A donor in a parabolic dot and a magnetic field

The confinement has ω_x = 1, ω_y = 1 and ω_z = 1, and B = 3 lies along z. In effective atomic units and without spin, H = ½(p + A)² + ½x² + ½y² + ½z² − 1/r, with A = (−1.5y, 1.5x, 0). Enclose E, the lowest level with L_z = m = −3 and odd parity under z → −z, in the 3D continuum.

Bounds, including intermediate ones, are rounded outwards (lower ones down, upper ones up). Gaps and percentages come from the printed numbers.

In this sector H = H₀ − 1/r with H₀ = ½p² + 1.625ρ² + ½z² − 4.5, where ρ² = x² + y². Its transverse frequency is 1.8028. Its spectrum in the sector starts at E₀ = 4·1.8028 + 1.5·1 − 4.5 ≈ 4.211.

Dropping the harmonic terms leaves the Coulomb level n = 5, so E ≥ −1/50 − 4.5. By the diamagnetic inequality in the half-space z > 0, 0.11(p + A)² − 1/r ≥ −0.125/0.22. The rest of H is at least 3.6784, so E ≥ 3.1102. The tangent 1.625ρ² ≥ 5.4015 − 4.48875/ρ² turns |m| = 3 into 0.15 and n into 2.15, so dropping the well in z, E ≥ 0.7933. Giving 0.033p² to the attraction puts its level n = 5 at −0.02/0.066. Then H₀ − 0.033p² starts at 8.7111·√0.934 − 4.5 ≥ 3.9187. Together, E ≥ 3.6156. From above, the trial function r⁴ e^(−λr) with nℓ = 5g has ⟨H⟩ = 0.5λ² − 0.2λ − 4.5 + 43.5/λ², and λ = 3.1 gives E ≤ 4.2116.

To prove E ≥ ε, show that H − ε has no negative eigenvalue. For a share t of the kinetic energy, write H − ε = [t(p² + λ²)/2 − 1/r] + W. The bracket is diagonal in the Sturmians, which are Coulomb functions with the common exponent λ and ⟨1/r⟩ = 1. Its entries are tλn − 1, with n = radial nodes + ℓ + 1, so only the first few are negative. If W ≥ 0, then W ≥ WP(PWP)⁻¹PW for any projector P (Aronszajn), and with P on a few Sturmians that leaves a finite matrix. For one function φ, with w = ⟨s, Wφ⟩ on each Sturmian s, the determinant changes sign, so that one negative eigenvalue is lifted, if ⟨φ, Wφ⟩ + Σw²/(tλn − 1) < 0. Sturmians left out of a table have w = 0.

Take t = 0.0547, λ = 3.5 and ε = 3.634. Then H₀ − 0.02735p² starts at 8.7111·√0.9453 − 4.5 ≥ 3.9695. That is at least ε + tλ²/2 = 3.9690375, so W ≥ 0. For the single Sturmian φ with nℓ = 5g,
  Wφ = [16.54275/r − 14.259 + 1.625ρ² + ½z²]φ.
The table has each operator's element between s and φ at λ = 1. By scaling, w is their sum with the weights −14.259/3.5 = −4.074, 1.625/3.5³ ≈ 0.037901 and 0.5/3.5³ ≈ 0.011662, plus 16.54275 for s = φ.
s (nℓ) | overlap | ρ² | z² | w | tλn − 1 | w²/(tλn − 1)
5g | 5 | 120 | 45 | 1.246 | −0.04275 | −36.32
6g | −√10/2 | −36√10 | −27√10/2 | 1.629 | 0.1487 | 17.85
7g | 0 | 72√55/11 | 27√55/11 | 2.052 | 0.34015 | 12.38
7i | 0 | −42√110/11 | 42√110/11 | −1.051 | 0.34015 | 3.247
8g | 0 | −12√55/11 | −9√55/22 | −0.3420 | 0.5316 | 0.2200
8i | 0 | 6√385/11 | −6√385/11 | 0.2808 | 0.5316 | 0.1483
The last column and ⟨φ, Wφ⟩ = 1.246 add up to −1.2 < 0. That lifts the bracket's only negative entry, so E ≥ 3.634.

Now P takes all Sturmians with n ≤ N. The upper bound is Rayleigh–Ritz's in the same shells, with its own λ, and both are checked in interval arithmetic.
N | functions | λ | t | lower | upper | gap/binding | seconds, given λ
5 | 1 | 3.5 | 0.0547 | 3.634 | 4.24 | 1.1 | 0.02
6 | 2 | 4.5 | 0.0395 | 3.637 | 3.95 | 0.55 | 0.03
7 | 4 | 3.5 | 0.05397 | 3.6422 | 3.736 | 0.17 | 0.03
9 | 9 | 4 | 0.04573 | 3.6437 | 3.657 | 0.023 | 0.03
11 | 16 | 4 | 0.04569 | 3.64425 | 3.6458 | 0.0027 | 0.05
14 | 30 | 6 | 0.02532 | 3.644352 | 3.644440 | 1.6e-4 | 0.05
18 | 56 | 6 | 0.02531 | 3.6444041 | 3.64440955 | 9.6e-6 | 0.06
24 | 110 | 6 | 0.025 | 3.6444094233 | 3.6444094250 | 3.0e-9 | 0.04
With E₀ ≈ 4.21110255093, the binding energy obeys 0.5666931259 ≤ E₀ − E ≤ 0.5666931277, and relative gaps use its lower end. The earlier lower bounds fall short of the best upper one by 1440% (free atom), 94% (diamagnetic inequality), 503% (tangent), 5.1% (shared kinetic energy) and 1.8% (one-function projection).

Keeping only the lowest angular momenta, at N = 14 and the same λ, with t searched afresh:
max ℓ | its weight in ψ at N = 24 (uncertified) | lower | upper
4 | 0.9229 | 3.635 | 3.85
6 | 0.0730 | 3.6441 | 3.663
8 | 0.0039 | 3.64435 | 3.6457
10 | 1.7e-4 | 3.644352 | 3.644502

The best Ritz function's moments (uncertified), with the first trial's in brackets, are ⟨1/r⟩ ≈ 0.573 (0.620), ⟨ρ²⟩ ≈ 2.16 (2.50) and ⟨z²⟩ ≈ 1.40 (0.937).

Other levels, bounded the same way:
sector | level | lower | upper | level − E ≥ | ≤
m = 0, even in z | 1 | 0.74155 | 0.74156 | −2.90286 | −2.90284
m = 0, odd in z | 1 | 2.42347 | 2.42351 | −1.22094 | −1.22089
m = −1, even in z | 1 | 1.61915 | 1.61917 | −2.02526 | −2.02523

The sector's lowest level of H + gρ² is concave in g, and its slope is the mean ⟨ρ²⟩. So the chords between lower bounds at ±g and E ≤ 3.6444094250 enclose that mean.
g | lower at g | lower at −g | mean ≥ | ≤
0.5 | 4.6551498691 | 2.4662194983 | 2.02 | 2.36
0.05 | 3.7517696306 | 3.5354236273 | 2.147 | 2.180
0.005 | 3.6552173769 | 3.6335852185 | 2.1615 | 2.1649
The magnetic moment is −dE/dB = 1.5 − 0.75⟨ρ²⟩, so it lies between −0.1237 and −0.1211.